Is there a gap in a chain that penalizes one entangled pair state?

Each site of an infinite chain has the states |0⟩, |1⟩, |2⟩, |3⟩, and H = Σhᵢ, where hᵢ acts on 2 consecutive sites as P₁, the projector on
P₁: 3|03⟩ − |10⟩ + 2|21⟩ + |32⟩
Bound Δ, the infimum of the positive spectrum over all finite defects and domain walls between zero-energy states.

All bounds are rounded outwards (lower ones down, upper ones up). The percentage after “at least” comes from the printed bounds, and is rounded down.

The moves conserve the count N(1) + N(3). Up to period 3, the repeating patterns on which no term acts are 0, 1, 2, 3, 02, 13, 002, 012, 013, 022, 023, 113, 123 and 133.

Upper bounds. H maps a finite defect in such patterns only to other shapes and positions of it, and any positive level among these is at least Δ (z is the Bloch phase per step, tried at ±1). A search of hundreds of defects for low levels gave these examples:
- …222 1 000…, …222 03 000… and …222 32 000… form a closed class, which travels in steps of 1. On it 15H = [[5−2z−2z⁻¹,6−3z⁻¹,2−z⁻¹], [6−3z,9,3], [2−z,3,1]]. At z = 1 there are 2 zero modes, and the next level is 11/15.
- …000 3 222…, …000 10 222… and …000 21 222… form a closed class, which travels in steps of 1. On it 15H = [[10+3z+3z⁻¹,−3−z⁻¹,6+2z⁻¹], [−3−z,1,−2], [6+2z,−2,4]]. At z = −1 there are 2 zero modes, and the next level is 3/5.

On 3 sites, h₁+h₂ splits the strings on which it acts into connected classes:
003 010 021 032 102 212 322 (and 1 more with this spectrum): [[9,−3,6,3,0,0,0], [−3,1,−2,−1,0,0,0], [6,−2,4,2,0,0,0], [3,−1,2,10,−3,6,3], [0,0,0,−3,1,−2,−1], [0,0,0,6,−2,4,2], [0,0,0,3,−1,2,1]]/15, eigenvalues 0 (×5), 4/5, 6/5
030 100 203 210 221 232 320 (and 1 more with this spectrum): [[9,−3,0,6,0,0,3], [−3,1,0,−2,0,0,−1], [0,0,9,−3,6,3,0], [6,−2,−3,5,−2,−1,2], [0,0,6,−2,4,2,0], [0,0,3,−1,2,1,0], [3,−1,0,2,0,0,1]]/15, eigenvalues 0 (×5), 13/15, 17/15

Lower bounds. Let εₘ be the least nonzero level of m consecutive terms with open ends. Terms more than 1 apart commute, so their products are ≥ 0, and ‖h‖ ≤ 1. Squaring the block and adding its translates, as Knabe did, then gives Δ ≥ (mεₘ − 1)/(m − 1). A semidefinite program also finds a γ for which H² − γH splits into positive m-term pieces and positive distant products, so Δ ≥ γ.
m | largest matrix | εₘ ≥ | in the class of | Knabe | unknowns in the program | γ | seconds
2 | 7 | 4/5 | 003 | 3/5 | 1 | 0.600000 | 0.02
3 | 28 | 0.7171 | 0003 | 0.575 | – | not run | 0.02
4 | 58 | 0.6763 | 00003 | 0.5684 | – | not run | 0.05
5 | 232 | 0.6535 | 000003 | 0.566 | – | not run | 0.2

A short certificate, checked exactly, is M = {h₁,h₂} + (1/5)h₁ + (1/5)h₂ ≥ 0, with h² = h. The anticommutators have total weight 1 at distance 1, as in H², and farther terms commute and have products ≥ 0. So the translates of M add up to at most H² − (3/5)H, and Δ ≥ 3/5. On each class of connected states on which a term acts, M is
003 010 021 032 102 212 322 (and 1 more with this spectrum): eigenvalues 0 (×6), 12/25
030 100 203 210 221 232 320 (and 1 more with this spectrum): eigenvalues 0 (×5), 13/225, 17/45

The certificate meets the last defect's level, so Δ = 3/5 exactly. The level ε₅ exceeds Δ by at least 8.9%.